A Delsarte–Yudin test of the axes through an eigenspace embedding of the doubly truncated Witt graph as a ground state of exp(−2r²) on ℝP²⁰

N = 330 undirected axes in ℝ²¹ act as classical particles. Two at an angle θ have the distance r = sin θ. The energy E sums exp(−2r²) over all 54285 pairs, and E₀ is its minimum. The candidate is the axes through the vertices of the doubly truncated Witt graph, which is distance-regular with intersection array {7, 6, 4, 4; 1, 1, 1, 6}, projected on the eigenspace −4 of its adjacency matrix and normalized.

Bounds are rounded outwards (lower ones down, upper ones up). Unlike other decimals, differences from a bound (also as percentages) use its printed value.

A vertex has 7, 42, 168, 112 others at graph distances 1, 2, 3, 4. The eigenvalue equation for the inner products t_i at distance i reads 7t₁ = −4, 1 + 6t₂ = −4t₁, t₁ + 2t₂ + 4t₃ = −4t₂, t₂ + 2t₃ + 4t₄ = −4t₃, so they are −4/7, 3/14, −5/28, 3/14. Their squares sum to 110/7 over all vertices, which confirms the dimension 330/(110/7) = 21. For axes these inner products are squared.

With t = cos²θ, a pair has f(t) = exp(2t − 2). The zonal polynomials of ℝP²⁰ are P₁ = (21t − 1)/20, P₂ = (575t² − 138t + 3)/440, P₃ = (1305t³ − 675t² + 75t − 1)/704, P₄ = (267003t⁴ − 226548t³ + 54810t² − 3780t + 35)/91520, P₅ = (365893t⁵ − 445005t⁴ + 178002t³ − 26970t² + 1305t − 9)/73216, … Decimals are calculated from unrounded values, and then rounded.
t | partners n | f | P₁ | P₂ | P₃ | P₄ | P₅
25/784 | 168 | 0.1442475 | −37/2240 | −0.0018542 | 0.0010618 | −0.00040289 | 0.00014359
9/196 | 154 | 0.1483526 | −1/560 | −7419/1536640 | 0.0016292 | −0.00047806 | 0.00012822
16/49 | 7 | 0.2600351 | 41/140 | 4201/96040 | −0.0043268 | −0.0022652 | 0.00051923
So E/N = ½ Σ n f = 24.4501. The candidate's structure factors S_k = 1 + Σ n P_k are S₁ = 0, S₂ = 22055/87808, S₃ = 1.3990, S₄ = 0.84284, S₅ = 1.0475, so it's a 1-design. Any configuration's S_k are sums of squares, and for h = Σ c_k P_k,
2E/N = 330c₀ − h(1) + Σ n (f − h) + Σ_(k≥1) c_k S_k.
A bound needs h ≤ f and c₁, c₂, … ≥ 0.

Interpolating f at its own 25/784, 25/784, 9/196, 9/196, 16/49, 16/49 gives Newton coefficients 0.1442475, 0.2884951, 0.2912126, 0.1950514, 0.1099163, 0.04750813, and h = 0.1501628 + 0.3332545 P₁ + 0.2980783 P₂ + 0.1513349 P₃ + 0.0496296 P₄ + 0.009506483 P₅. It proves E₀/N ≥ 24.2808, and misses the candidate by (c₂S₂ + c₃S₃ + c₄S₄ + c₅S₅)/2 ≈ 0.169.

In an ideal 2-design, the 329 partners would have Σt = 103/7, Σt² = 169/161. Radau quadrature puts them at 0 and the root of 2369t − 169, that is at 0, 0.0713, with weights 122.74, 206.26. Let h touch f nearby. The divided differences of f at 0, 1/10, 1/10 are
order 0: 0.1353353, 0.1652989, 0.1652989
order 1: 0.299636, 0.3305978
order 2: 0.3096173
Newton's products expand as
t = 1/21 + (20/21) P₁
t(t − 1/10) = 1/690 + (2/15) P₁ + (88/115) P₂
So h = 0.1500524 + 0.32665 P₁ + 0.2369245 P₂. The slack f − h = t(t − 1/10)² f⁽³⁾(ξ)/6 is nonnegative, like every derivative of f. Hence E₀/N ≥ (330c₀ − h(1))/2 ≈ (330 × 0.1500524 − 0.7136269)/2, and
24.4018 ≤ E₀/N ≤ 24.4501.

These bounds differ by 0.0483, which is 19% of the 0.252 saved over random positions. Of the slack, 5.2% comes from t = 25/784, 4.4% from t = 9/196, 28.7% from t = 16/49 and 61.7% from S₂.

Lower degrees give 24.34 (degree 1, contacts at 0.045).